Band bottom of a hexagonal array of antidots with plane group p6mm

A particle in the infinite continuum has H = −∇²/(4π²) + V. The cell is spanned by two unit vectors 120° apart. With centres in fractional coordinates, V = 8 in a disc of radius 0.09 centred at (0, 0); V = 8 in discs of radius 0.19 centred at (1/3, 2/3) and (2/3, 1/3); and V = 0 elsewhere. Bound its least energy E₀.

Bounds are rounded outwards (lower ones down, upper ones up), and each term in a sum's upper bound is rounded up. Percentage widths come from the printed numbers.

The discs fill f = π×0.09²/(√3/2) ≈ 0.029384 and 2×π×0.19²/(√3/2) ≈ 0.26191 of the cell. So ⟨V⟩ ≈ 2.3304, its variance is σ² ≈ 13.212, and 0 ≤ E₀ ≤ 2.34. Wave vectors are listed in the reciprocal basis, so exp(2πi G·r) is periodic for integers G = (h, j), and |G|² = (4/3)[h² + hj + j²]. The ground state is periodic, and every wave but the constant has kinetic energy t = |G|² ≥ 4/3. Temple's bound fails, since 4/3 doesn't exceed ⟨V⟩. Capping all those t at 4/3 lowers H to 4/3 + V minus 4/3 times the projector on the constant. So E is a lower bound if 4/3 + V − E is positive, with harmonic mean at least 4/3. At E = 0.34 that mean is 1/(0.029384/(4/3 + 7.66) + 0.26191/(4/3 + 7.66) + 0.708706/(4/3 − 0.34)) ≈ 1.341.

The Fourier coefficients are V(G) = Σ V f F S, where F = 2J₁(x)/x at x = 2π|G| × radius, and S is the mean of exp(−2πi G·r) over the centres. Let w sum |V(G)|² over a set of equivalent G, so that by Parseval the w total σ². Off the constant, H ≥ t, so by the Schur complement any E below 4/3 with Σ w/(t − E) ≤ ⟨V⟩ − E is a lower bound. Try E = −0.6, with F and w calculated from unrounded values:

G | count | t | x | F | S | w | w/(t + 0.6) ≤
(1, 0) | 6 | 4/3 | 0.65, 1.38 | 0.948, 0.781 | 1, −0.5 | 2.124 | 1.099
(1, 1) | 6 | 4 | 1.13, 2.39 | 0.848, 0.438 | 1, 1 | 7.487 | 1.628
(2, 0) | 6 | 16/3 | 1.31, 2.76 | 0.801, 0.307 | 1, −0.5 | 0.107 | 0.019
(2, 1) | 12 | 28/3 | 1.73, 3.65 | 0.671, 0.042 | 1, −0.5 | 0.156 | 0.016
(3, 0) | 6 | 12 | 1.96, 4.14 | 0.591, −0.056 | 1, 1 | 0.00274 | 0.001
(2, 2) | 6 | 16 | 2.26, 4.78 | 0.483, −0.123 | 1, 1 | 0.125 | 0.008
(3, 1) | 12 | 52/3 | 2.35, 4.97 | 0.450, −0.130 | 1, −0.5 | 0.7050 | 0.040
(4, 0) | 6 | 64/3 | 2.61, 5.51 | 0.358, −0.124 | 1, −0.5 | 0.274 | 0.013

The remaining 2.231, or 17% of σ², has t ≥ 76/3 and adds at most 0.087. The total, 2.911, is under ⟨V⟩ − E ≥ 2.930, so E₀ ≥ −0.6, which is worse than 0.34, and even than min V.

Now keep all waves below t = Λ, and write [g] for a function's matrix in them. Schur's bound subtracts ([V²] − [V]²)/(Λ − E) from [V]. Capping the kinetic energy at Λ replaces [V] by [1/(Λ + V − E)]⁻¹ − Λ + E, since a positive g is at least [1/g]⁻¹. Either way, E is a lower bound if t plus that matrix has no eigenvalue below E.

waves | Λ | Ritz (upper) | Schur | capped | width/(⟨V⟩ − E₀) | time
1 | 4/3 | 2.34 | −1.84 | 0.34 | 140% | 5 ms
7 | 4 | 1.62 | −0.41 | 0.69 | 65% | 6 ms
19 | 28/3 | 1.00 | 0.68 | 0.81 | 13% | 6 ms
73 | 28 | 0.911 | 0.877 | 0.883 | 2.0% | 16 ms
199 | 76 | 0.9061 | 0.8975 | 0.8980 | 0.57% | 84 ms
595 | 676/3 | 0.9035 | 0.9019 | 0.9019 | 0.11% | 0.6 s

So 0.9019 ≤ E₀ ≤ 0.9035. From 73 waves on, the width falls about as Λ^−1.4. The Ritz state has kinetic energy 0.53, and 1.8% and 2.9% of its weight in the two sets of discs, which fill 2.9% and 26%.

Second-order perturbation theory has Σw/t ≈ 1.593 + 1.872 + 0.020 + 0.017 + 0.0002 + 0.008 + 0.041 + 0.013, plus at most 0.089. Its energy, in [−1.33, −1.23], is provably too low.

At other strengths:

V scaled by | ⟨V⟩ | capped, one wave | E₀ from 199 waves
−1 | −2.33 | −7.11 | [−5.696, −5.684]
0.25 | 0.58 | 0.25 | [0.414, 0.416]
1 | 2.33 | 0.34 | [0.8980, 0.9061]
4 | 9.32 | 0.37 | [1.342, 1.387]